The one-dimensional soft-Coulomb model of [Li–He–H]³⁺

Three electrons on a continuous line repel by w(r) = 1/√(r² + 1), in atomic units. Fixed nuclei of charges 3, 2 and 1 at x = −2.5, 0.5 and 2.5 attract each with v(x) = −3/√((x + 2.5)² + 1) − 2/√((x − 0.5)² + 1) − 1/√((x − 2.5)² + 1). E is the lowest doublet. Nuclear repulsion is not included.

Bounds, including those on v and orbital energies, are rounded outwards (lower ones down, upper ones up). Gaps come from the printed numbers.

Cutting the line at ±8 with Neumann conditions can only lower E, and v ≥ −0.866 outside. With one, two or three electrons out there, their repulsion dropped and the rest bounded as below, the energy is at least −5.918 − 0.866 = −6.784, −3.265 − 2 × 0.866 = −4.997 or −3 × 0.866 = −2.598. So a lower bound for |x| < 8 holds on the whole line, up to −6.784.

At the nuclei, v(−2.5) = −3 − 2/√10 − 1/√26 = −3.829, v(0.5) = −3/√10 − 2 − 1/√5 = −3.396 and v(2.5) = −3/√26 − 2/√5 − 1 = −2.483. Inside the cuts, orbitals 1 to 5 have energies of at least −3.265, −2.910, −2.325, −1.918, −1.503. Dropping w gives E ≥ −2 × 3.265 − 2.910 = −9.440.

A preliminary trial state gives E ≤ −7.95. Bazley's inequality w ≥ P[P(w + c)⁻¹P]⁻¹P − c holds for any projection P and shift c > 0. If P keeps the orbital products with energy under the cutoff −7.95 + 3c, all others stay at or above −7.95, and a finite matrix gives the bound. Projected singly, the pairs in the orbitals (1,1,2), even or odd under exchange, would trade means for harmonic means:
pair | number | ⟨w⟩ | 1/⟨1/(w + 0.05)⟩ − 0.05
(1,1) even | 1 | 0.710 | 0.626
(1,2) odd | 1.5 | 0.485 − 0.102 ≈ 0.383 | 0.346
(1,2) even | 0.5 | 0.485 + 0.102 ≈ 0.587 | 0.476
First order is about −9.440 + 0.710 + 1.5 × 0.383 + 0.5 × 0.587 ≈ −7.862. The cutoff −7.8 keeps eleven doublets and gives −7.978. The best trial state's main configurations in the first eight orbitals have these uncertified weights.
orbitals | energy | in that matrix's lowest state | in the best trial state
(1,1,2) | −2 × 3.265 − 2.910 = −9.440 | 0.9091 | 0.9002
(1,1,3) | −2 × 3.265 − 2.325 = −8.855 | 0.0566 | 0.0575
(1,2,3) | −3.265 − 2.910 − 2.325 = −8.500 | 0.0179 | 0.0181
(1,1,4) | −2 × 3.265 − 1.918 = −8.448 | 0.0109 | 0.0127
(1,2,4) | −3.265 − 2.910 − 1.918 = −8.093 | 0.0032 | 0.0041
(2,2,3) | −2 × 2.910 − 2.325 = −8.145 | 0.0014 | 0.0018
(1,2,5) | −3.265 − 2.910 − 1.503 = −7.678 | left out | 0.0014
all others | – | 0.0009 | 0.0042

Rayleigh–Ritz with walls at ±8 gives upper bounds, and gaps are relative to w's effect, 1.49.
c | cutoff | Neumann states | lower | upper | gap | time
0.05 | −7.8 | 11 | −7.978 | −7.941 | 2.5% | 50 ms
0.3 | −7.05 | 31 | −7.9584 | −7.9484 | 0.67% | 50 ms
0.7 | −5.85 | 85 | −7.9534 | −7.9506 | 0.19% | 70 ms
1.5 | −3.45 | 370 | −7.95172 | −7.95128 | 0.030% | 0.19 s
3 | 1.05 | 1413 | −7.951442 | −7.951400 | 0.0028% | 1.9 s
So −7.951442 ≤ E ≤ −7.951400. Removing electrons in turn (the least spin is lowest, by Lieb–Mattis) leaves [Li–He–H]⁴⁺ in [−5.91757, −5.91755], costing 2.033830 to 2.033892, then [Li–He–H]⁵⁺ in [−3.26437, −3.26436], costing 2.65318 to 2.65321.

Moving the three nuclei gives:
spacings | nuclear repulsion | that plus E
2, 1 | 2w(1) + 6w(2) + 3w(3) = 5.0462 | [−4.09746, −4.09722]
2.5, 1.5 | 2w(1.5) + 6w(2.5) + 3w(4) = 4.0654 | [−4.41181, −4.41161]
3, 2 | 2w(2) + 6w(3) + 3w(5) = 3.3801422 | [−4.571300, −4.571257]
3.5, 2.5 | 2w(2.5) + 6w(3.5) + 3w(6) = 2.8843 | [−4.67034, −4.66988]
4.5, 3.5 | 2w(3.5) + 6w(4.5) + 3w(8) = 2.2231 | [−4.8086, −4.8071]
The total falls at each step outwards.